Order of two Bloch levels at Γ in a rectangular lattice with plane group p2gg

A particle in the infinite continuum has H = −∇² + V, with

V = 0.4 C₁ − 0.3 C₂ − 0.6 C₃
C₁ = cos x cos y
C₂ = cos 2y
C₃ = sin 2x sin y

The coordinates are the phases bᵢ·r of the cell's reciprocal basis, so ∇² = ∂x² + 0.75∂y², with energies in units of ħ²b₁²/2m. Reciprocal vectors G = (h, j) have integer entries, and |G|² = h² + 0.75j².

At Bloch vector k = (0, 0), sector A is odd under (x, y) → (−x + π, y + π) and (−x, −y). Sector B is even under (−x, −y), and odd under (−x + π, y + π). Bound their lowest levels, E_A and E_B, and Δ = E_B − E_A.

Bounds are rounded outwards (lower ones down, upper ones up). Percentages and bounds on Δ come from the printed numbers.

Term by term V ≥ −(0.4×1 + 0.3×1 + 0.6×1) = −1.3, and subdividing the cell proves V ≥ v = −0.734.

Sector A has symmetrized waves of kinetic energy 0.75, 1.75, 4, …, of which eight are needed.

function | kinetic energy t | mean square
f₁ = sin y | 0.75 | 1/2
f₂ = sin x cos y | 1.75 | 1/4
f₃ = sin 2x | 4 | 1/2
f₄ = cos x sin 2y | 4 | 1/4
f₅ = sin 3y | 6.75 | 1/2
f₆ = sin 2x cos 2y | 7 | 1/4
f₇ = sin 3x cos y | 9.75 | 1/4
f₈ = cos 4x sin y | 16.75 | 1/4

C₁f₁ = (1/2) f₄
C₂f₁ = −(1/2) f₁ + (1/2) f₅
C₃f₁ = (1/2) f₃ − (1/2) f₆
Vf₁ = 0.15 f₁ − 0.3 f₃ + 0.2 f₄ − 0.15 f₅ + 0.3 f₆
C₁f₃ = (1/2) f₂ + (1/2) f₇
C₂f₃ = f₆
C₃f₃ = (1/2) f₁ − (1/2) f₈
Vf₃ = −0.3 f₁ + 0.2 f₂ − 0.3 f₆ + 0.2 f₇ + 0.3 f₈

So f₁ has energy θ = 0.75 + 0.15 = 0.9, and squared couplings (after normalization) w₃ = 0.3² = 0.09, w₄ = 0.2²/2 = 0.02, w₅ = 0.15² = 0.0225 and w₆ = 0.3²/2 = 0.045. Orthogonal to f₁ and f₃, H ≥ t + v ≥ 1.75 − 0.734 = 1.016. So E = 0.8508 is a lower bound if the Schur complement of H − E on f₁ and f₃ is nonnegative. Each other function lowers that by at most the product of its couplings over t + v − E, which leaves 1/2 × [[a, b], [b, c]], with
a = 0.0492 − 0.02/2.4152 − 0.0225/5.1652 − 0.045/5.4152 ≥ 0.02825
c = 3.1492 − 0.02/0.1652 − 0.045/5.4152 − 0.02/8.1652 − 0.045/15.1652 ≥ 3.0144
|b| = |−0.3 + 0.045/5.4152| ≤ 0.2917
As a > 0 and ac ≥ b², E_A ≥ 0.8508. From above, f₁ + u f₃ has energy (0.9 − 0.6 u + 4 u²)/(1 + u²), and u = 0.096 gives E_A ≤ 0.8713.

Sector B starts at t = 0.75, 1, 1.75, …, of which eight are needed.

function | t | mean square
g₁ = cos y | 0.75 | 1/2
g₂ = cos x | 1 | 1/2
g₃ = sin x sin y | 1.75 | 1/4
g₄ = cos x cos 2y | 4 | 1/4
g₅ = cos 2x cos y | 4.75 | 1/4
g₆ = cos 3y | 6.75 | 1/2
g₇ = sin 2x sin 2y | 7 | 1/4
g₈ = sin 3x sin y | 9.75 | 1/4

C₁g₁ = (1/2) g₂ + (1/2) g₄
C₂g₁ = (1/2) g₁ + (1/2) g₆
C₃g₁ = (1/2) g₇
Vg₁ = −0.15 g₁ + 0.2 g₂ + 0.2 g₄ − 0.15 g₆ − 0.3 g₇
C₁g₂ = (1/2) g₁ + (1/2) g₅
C₂g₂ = g₄
C₃g₂ = (1/2) g₃ + (1/2) g₈
Vg₂ = 0.2 g₁ − 0.3 g₃ − 0.3 g₄ + 0.2 g₅ − 0.3 g₈

Here θ = 0.75 − 0.15 = 0.6, and w₂ = 0.2² = 0.04, w₄ = 0.2²/2 = 0.02, w₆ = 0.15² = 0.0225 and w₇ = 0.3²/2 = 0.045. Keeping g₁ and g₂, with E = 0.474 below 1.75 − 0.734:
a = 0.126 − 0.02/2.792 − 0.0225/5.542 − 0.045/5.792 ≥ 0.107
c = 0.526 − 0.045/0.542 − 0.045/2.792 − 0.02/3.542 − 0.045/8.542 ≥ 0.4159
|b| = |0.2 + 0.03/2.792| ≤ 0.2108
As a > 0 and ac ≥ b², E_B ≥ 0.474. From above, g₁ + u g₂ has energy (0.6 + 0.4 u + u²)/(1 + u²), and u = −0.41 gives E_B ≤ 0.518.

So far −0.3973 ≤ Δ ≤ −0.3328, which already puts B lower. Now let P project on a sector's n functions of least kinetic energy, listed above or not. Ritz's upper bound ignores the rest. Schur's lower bound keeps the couplings to them, but lowers V to −0.734 among them. Aronszajn's lowers W = V + 0.734 ≥ 0 to WP(PWP)⁻¹PW, and also bounds the second level, which Temple's inequality needs.

sector | n | Ritz (upper) | Schur | Aronszajn | Temple | (upper − best lower)/splitting | time
A | 1 | 0.900 | 0.841 | 0.845 | −0.631 | 15% | 3 ms
A | 4 | 0.865 | 0.853 | 0.853 | 0.779 | 3.3% | 3 ms
A | 9 | 0.854763 | 0.854694 | 0.854695 | 0.853417 | 0.019% | 3 ms
A | 20 | 0.85469919 | 0.85469836 | 0.85469836 | 0.85467475 | 0.00023% | 4 ms
B | 1 | 0.60 | 0.16 | 0.22 | −0.88 | 104% | 4 ms
B | 3 | 0.513 | 0.484 | 0.486 | 0.293 | 7.4% | 4 ms
B | 7 | 0.48990 | 0.48900 | 0.48901 | 0.47561 | 0.24% | 4 ms
B | 16 | 0.4890855 | 0.4890830 | 0.4890831 | 0.4889982 | 0.00066% | 4 ms

Hence −0.36561609 ≤ Δ ≤ −0.36561286, and B is lower. Among all the levels at this k (uncertified), E_A is band 3 and E_B is band 2.

First-order perturbation theory gives Δ = −0.3. Second order gives 0.9 − 0.11/3.25 − 0.0225/6 − 0.045/6.25 ≈ 0.85520 for A, which is provably too high, by about 0.14% of |Δ|. For B it gives 0.6 − 0.04/0.25 − 0.02/3.25 − 0.0225/6 − 0.045/6.25 ≈ 0.42290, which is provably too low, by about 18% of |Δ|.

Against E_B ≈ 0.4890832 (from a more precise calculation), at n = 7 the Ritz value, 0.4898985, is 0.0008153 too high and the Schur bound, 0.4890008, is 0.0000824 too low. The omitted part of the state has mean kinetic energy 9.7 and mean potential 0.11 (uncertified), where the bound assumes −0.734. Giving every omitted function the least of their kinetic energies, 7.75, makes the Schur bound 0.4887146, which multiplies its error by 4.5. Using the floor −1.3 instead makes the Schur bound 0.4889358, which multiplies its error by 1.8.